The mean repulsion in the lowest ²S level of Ar¹⁵⁺, from bounds on energies

Ar¹⁵⁺ has three electrons around a clamped point nucleus of charge Z = 18. In the continuum, H = Σᵢ(pᵢ²/2 − 18/rᵢ) + Σᵢ<ⱼ 1/rᵢⱼ hartree. The sector ²S has spin 1/2, L = 0 and even parity, with multiplets at E₁ ≤ E₂ ≤ …. Enclose the mean of A = Σᵢ<ⱼ 1/rᵢⱼ in the exact state at E₁.

Bounds are rounded outwards (lower ones down, upper ones up), with the last percentage rounded down. Widths and that percentage come from the printed numbers.

Let E(s) be the lowest ²S level of H + sA. Using the exact state as a trial function for it gives E(s) ≤ E₁ + s⟨A⟩. So an upper bound on E₁ and a lower bound on E(s) confine ⟨A⟩, from below if s > 0 and from above if s < 0. With 300 Gaussians exp(−Σ aᵢⱼ rᵢ·rⱼ), projected on ²S, E₁ ≤ −346.498710. That state has ⟨A⟩ = 17.591, which isn't a bound. A separate calculation gives E₁ ≥ −346.500 and E₂ ≥ −327.579.

The free step is s = −1, where the sector begins with 1s²2s at −364.5. It gives ⟨A⟩ ≤ 18.002. For comparison, unscreened orbitals (1s²2s) have, in Slater integrals, F⁰(1s,1s) + 2F⁰(1s,2s) − G⁰(1s,2s) = (5/8 + 34/81 − 16/729)Z ≈ 1.0228Z = 18.410.

Smaller steps need Temple's inequality, and so a lower bound ρ on the second level of H + sA. For s > 0, A ≥ 0 lets ρ stay at −327.579. For s < 0, H + sA = (1 − |s|)H + |s|(H − A), so ρ = −327.579(1 − |s|) − 364.5|s| will do. We reoptimize the Gaussians for each s, and use the form of the inequality that weights the residual by inverse kinetic energy, in ball arithmetic. The sixth column is the width of E(s)'s enclosure divided by the size of s.
s | ρ | E(s) ≤ | E(s) ≥ | ⟨A⟩ | width per step | seconds
−0.3 | −338.656 | −351.812990 | −351.813577 | ≤ 17.717 | 0.0020 | 17
−0.1 | −331.272 | −348.261915 | −348.262407 | ≤ 17.6370 | 0.0049 | 16
−0.03 | −328.687 | −347.026806 | −347.027373 | ≤ 17.6221 | 0.019 | 14
−0.01 | −327.949 | −346.674661 | −346.675188 | ≤ 17.6478 | 0.053 | 15
0.01 | −327.579 | −346.322845 | −346.323331 | ≥ 17.5379 | 0.049 | 15
0.03 | −327.579 | −345.971357 | −345.971852 | ≥ 17.5619 | 0.017 | 15
0.1 | −327.579 | −344.743745 | −344.744288 | ≥ 17.5442 | 0.0054 | 15
0.3 | −327.579 | −341.258555 | −341.259300 | ≥ 17.464 | 0.0025 | 16

The best steps are 0.03 and −0.03, so 17.5619 ≤ ⟨A⟩ ≤ 17.6221, a width of 0.34% of 17.591. At s = 0 the same inequality gives E₁ ≥ −346.499272, a width of only 5.6×10⁻⁴. The upper bounds at s = 0 and ±0.3 bend as −0.41s², so a step costs about 0.41|s| + 5.6×10⁻⁴/|s|. That is least at |s| = 0.037, where the two sides add up to 0.061, against the actual 0.060.

With −346.499272 ≤ E₁ ≤ −346.498710, the virial theorem 2E₁ = ⟨A⟩ − 18⟨Σ1/rᵢ⟩ puts ⟨Σ1/rᵢ⟩ in [39.4755, 39.4790], against 40.50 without repulsion. By Jensen's inequality the mean distance between two electrons is at least 3/17.6221 ≥ 0.170, and the trial state's is 0.289. The unscreened 18.410 is at least 4.4% too high.